Three lower bounds compared for a quartic single well

(a) A particle on the line has H = −d²/dx² + V with V = x⁴/2 − x² + 2x (ħ²/2m = 1). E₀ is its lowest energy. Bound E₀ by a solvable potential, by a factorization and by Temple's inequality.
(b) As in (a), with V = 4x⁴ − x² + 2x.

Bounds are rounded outwards (lower ones down, upper ones up). Gaps, percentages and ratios of misses come from the rounded numbers as printed.

(a) The harmonic potential V₀ = x² + 2x has levels eₙ = (2n + 1) − 1. Since
  V − V₀ + 2 = x⁴/2 − 2x² + 2 = (1/2)(x² − 2)² ≥ 0
min–max gives E₀ ≥ −2.

For real W(x), integrating ‖ψ′ + Wψ‖² by parts gives H = A†A + U, with A = d/dx + W and U = V + W′ − W². As A†A ≥ 0, E₀ ≥ inf U, and a number lies under U if the difference can be written with no negative term. With W = kx² + bx + a, U = (1/2 − k²)x⁴ − 2bkx³ − (2ak + b² + 1)x² + (−2ab + 2k + 2)x + b − a², and inf U is largest near a = 1.10, b = 0.222 and k = −0.654. For W = −13x²/20 + 9x/40 + 11/10,
  W′ = 9/40 − 13x/10 and W² = 169x⁴/400 − 117x³/400 − 2207x²/1600 + 99x/200 + 121/100
  U = 31x⁴/400 + 117x³/400 + 607x²/1600 + 41x/200 − 197/200
  U + 83/80 = (x + 3/2)²[(31/400)(x + 12/31)² + 109/9300] + x²/600 ≥ 0
so E₀ ≥ −83/80 > −1.038.

Let E₁ be the next level. With the same comparison to V₀ = x² + 2x, min–max gives E₁ ≥ 2 − 2 = 0. If E₁ ≥ ρ, then (H − E₀)(H − ρ) ≥ 0, so a state of mean energy η < ρ and variance σ² gives Temple's bounds η − σ²/(ρ − η) ≤ E₀ ≤ η.

For ψ = φ = e^(−(x + 1)²), (H + 1)ψ = (x⁴/2 − 5x² − 6x − 1)φ. Averaging over the normalized φ², x is Gaussian with mean −1 and variance 1/4, so ⟨x⟩ = −1, ⟨x²⟩ = 5/4, ⟨x³⟩ = −7/4, ⟨x⁴⟩ = 43/16, ⟨x⁵⟩ = −71/16, ⟨x⁶⟩ = 499/64 and ⟨x⁸⟩ = 7193/256. Then
  (ψ, (H + 1)ψ) = ⟨x⁴/2 − 5x² − 6x − 1⟩ = 43/32 − 25/4 + 6 − 1 = 3/32
  ‖(H + 1)ψ‖² = ⟨x⁸/4 − 5x⁶ − 6x⁵ + 24x⁴ + 60x³ + 46x² + 12x + 1⟩ = 7193/1024 − 2495/64 + 213/8 + 129/2 − 105 + 115/2 − 12 + 1 = 681/1024
so η = −1 + 3/32 = −29/32 and σ² = 681/1024 − (3/32)² = 21/32. Thus E₀ ≥ −29/32 − (21/32)/(29/32) = −1513/928 > −1.631.

So −1.038 ≤ E₀ ≤ −0.906, a gap of 7.1% of the zero-point energy (1.87). Numerically (uncertified) E₀ ≈ −0.9978. On the same scale the lower bounds −2.000, −1.038 and −1.631 miss it by 54%, 2.1% and 34%, and the upper by 4.9%. Here the factorization comes 0.6332/0.0402 ≈ 16 times closer than Temple's inequality.

(b) The harmonic potential V₀ = 25x²/9 + 50x/27 has levels eₙ = (5/3)(2n + 1) − 25/81. Since
  V − V₀ + 301/300 = 4x⁴ − 34x²/9 + 4x/27 + 301/300 = (x + 7/10)²[4(x − 7/10)² + 328/4725] + (344/4725)(x + 7/20)² ≥ 0
min–max gives E₀ ≥ 110/81 − 301/300 = 2873/8100.

With W = kx² + bx + a, U = (4 − k²)x⁴ − 2bkx³ − (2ak + b² + 1)x² + (−2ab + 2k + 2)x + b − a², and inf U is largest near a = 0.440, b = 1.27 and k = −0.745. For W = −x²/2 + 3x/2 + 1/2,
  W′ = 3/2 − x and W² = x⁴/4 − 3x³/2 + 7x²/4 + 3x/2 + 1/4
  U = 15x⁴/4 + 3x³/2 − 11x²/4 − x/2 + 5/4
  U − 5/8 = 15x⁴/4 + 3x³/2 − 11x²/4 − x/2 + 5/8 = (15/4)(x² + x/5 − 2/5)² + (1/10)(x + 1/2)² ≥ 0
so E₀ ≥ 5/8 > 0.62.

The harmonic potential V₀ = 4x² + 2x has levels eₙ = 2(2n + 1) − 1/4. Since
  V − V₀ + 8/5 = 4x⁴ − 5x² + 8/5 = 4(x² − 5/8)² + 3/80 ≥ 0
min–max gives E₁ ≥ 23/4 − 8/5 = 83/20 > 4.

For ψ = φ = e^(−4(x + 1/4)²/3), (H − 1)ψ = (4x⁴ − 73x²/9 − 14x/9 + 11/9)φ. Averaging over the normalized φ², x is Gaussian with mean −1/4 and variance 3/16, so ⟨x⟩ = −1/4, ⟨x²⟩ = 1/4, ⟨x³⟩ = −5/32, ⟨x⁴⟩ = 23/128, ⟨x⁵⟩ = −83/512, ⟨x⁶⟩ = 107/512 and ⟨x⁸⟩ = 5455/16384. Then
  (ψ, (H − 1)ψ) = ⟨4x⁴ − 73x²/9 − 14x/9 + 11/9⟩ = 23/32 − 73/36 + 7/18 + 11/9 = 29/96
  ‖(H − 1)ψ‖² = ⟨16x⁸ − 584x⁶/9 − 112x⁵/9 + 6121x⁴/81 + 2044x³/81 − 470x²/27 − 308x/81 + 121/81⟩ = 5455/1024 − 7811/576 + 581/288 + 140783/10368 − 2555/648 − 235/54 + 77/81 + 121/81 = 4645/3072
so η = 1 + 29/96 = 125/96 and σ² = 4645/3072 − (29/96)² = 6547/4608. Thus E₀ ≥ 125/96 − (6547/4608)/(4 − 125/96) = 6427/8288 > 0.77.

So 0.77 ≤ E₀ ≤ 1.31, a gap of 24% of the zero-point energy (2.25). Numerically (uncertified) E₀ ≈ 1.205. On the same scale the lower bounds 0.35, 0.62 and 0.77 miss it by 38%, 26% and 19%, and the upper by 4.7%. Here Temple's inequality comes 0.585/0.435 ≈ 1.3 times closer than the factorization.